Casimir bounds for a Heisenberg magnet on an infinite stub chain

Site i has spin sᵢ and spin vector Sᵢ (ħ = 1). H is the sum of h over all shifts of the site numbers by multiples of 3. Enclose the ground-state energy per cell, e₀, for
  (a) h = 3S₁·S₂ + 3S₁·S₃ + S₃·S₄, with all spins 1
  (b) h = 2S₁·S₂ + S₁·S₃ + S₃·S₄, with spin 2 on site 1; 1 on sites 2 and 3
  (c) h = S₁·S₂ + S₁·S₃ + S₃·S₄, with all spins 1/2

Bounds are rounded outwards (lower ones down, upper ones up). Percentages come from the rounded numbers as printed.

(a) Giving each term its own lowest eigenvalue, e₀ ≥ −14. Larger blocks can do better, and the addition of angular momenta solves some of them. Translates of a term count as the same term.

If the spins of two groups of sites add up to p ≥ q, the scalar product of their spin vectors is at least −q(p + 1). Allowing stars (a site with some of its neighbours), write h as the sum of the left sides in
  2S₁·(S₂ + S₃) ≥ −2·1·3 = −6
  S₄·(S₃ + S₅ + S₆) ≥ −1·4 = −4
The shared terms add up: 2 + 1 = 3 for S₁·S₂, S₁·S₃. So e₀ ≥ −10.

For an upper bound, take the state, repeated every three sites, with
  S₁ and S₂ + S₃ (spin 2) coupled to spin 1 up, with scalar product −3 and ⟨S₁ᶻ⟩ = −1/2, ⟨S₂ᶻ⟩ = ⟨S₃ᶻ⟩ = 3/4
In a group of sites at its largest spin p, Sᵢ acts as sᵢ/p times the group's spin, and an inner bond gives sᵢsⱼ. The moments follow from a rule: if spins p and q are coupled to total spin S with Sᶻ = S, the first has the mean z component [S(S+1) + p(p+1) − q(q+1)]/(2S + 2). A bond between separate factors of the state gives ⟨Sᵢᶻ⟩⟨Sⱼᶻ⟩. This gives ⟨h⟩ = 3·(−3/2) + 3·(−3/2) + (3/4)·(−1/2) = −75/8 = −9.375.

Hence −10 ≤ e₀ ≤ −9.375, a gap of 6.7% of the trial energy's depth below the spectrum's mean (at 0). A ring of 9 sites gives −9.586 (uncertified).

(b) Term by term, e₀ ≥ −12.

Allowing stars, write h as the sum of the left sides in
  S₁·S₂ ≥ −1·3 = −3
  S₄·(S₃ + S₅ + S₆) ≥ −2·4 = −8
Here 1 + 1 = 2 for S₁·S₂. So e₀ ≥ −11.

For an upper bound, take the state, repeated every six sites, with
  S₅ and S₄ coupled to spin 1 down, with scalar product −3 and ⟨S₄ᶻ⟩ = −3/2, ⟨S₅ᶻ⟩ = 1/2
  S₆ + S₈ + S₉ (spin 3) and S₇ coupled to spin 1 up, with scalar product −8 and ⟨S₆ᶻ⟩ = ⟨S₈ᶻ⟩ = ⟨S₉ᶻ⟩ = 2/3, ⟨S₇ᶻ⟩ = −1
Two cells give e₀ ≤ [2·(−8/3) − 8/3 + (2/3)·(−3/2) + 2·(−3) + (−3/2)·(2/3) − 8/3]/2 = −28/3 ≤ −9.3333.

Hence −11 ≤ e₀ ≤ −9.3333, a gap of 18% of the trial energy's depth below the spectrum's mean (at 0). A ring of 6 sites gives −10.689.

(c) Term by term, e₀ ≥ −9/4.

Allowing stars, write h as the sum of the left sides in
  S₄·(S₃ + S₅ + S₆) ≥ −(1/2)·(5/2) = −5/4
So e₀ ≥ −5/4 = −1.25.

For an upper bound, take the state, repeated every three sites, with
  S₂ + S₃ (spin 1) and S₁ coupled to spin 1/2 up, with scalar product −1 and ⟨S₁ᶻ⟩ = −1/6, ⟨S₂ᶻ⟩ = ⟨S₃ᶻ⟩ = 1/3
This gives ⟨h⟩ = −1/2 − 1/2 + (1/3)·(−1/6) = −19/18 ≤ −1.0555.

Hence −1.25 ≤ e₀ ≤ −1.0555, a gap of 18% of the trial energy's depth below the spectrum's mean (at 0). A ring of 12 sites gives −1.200.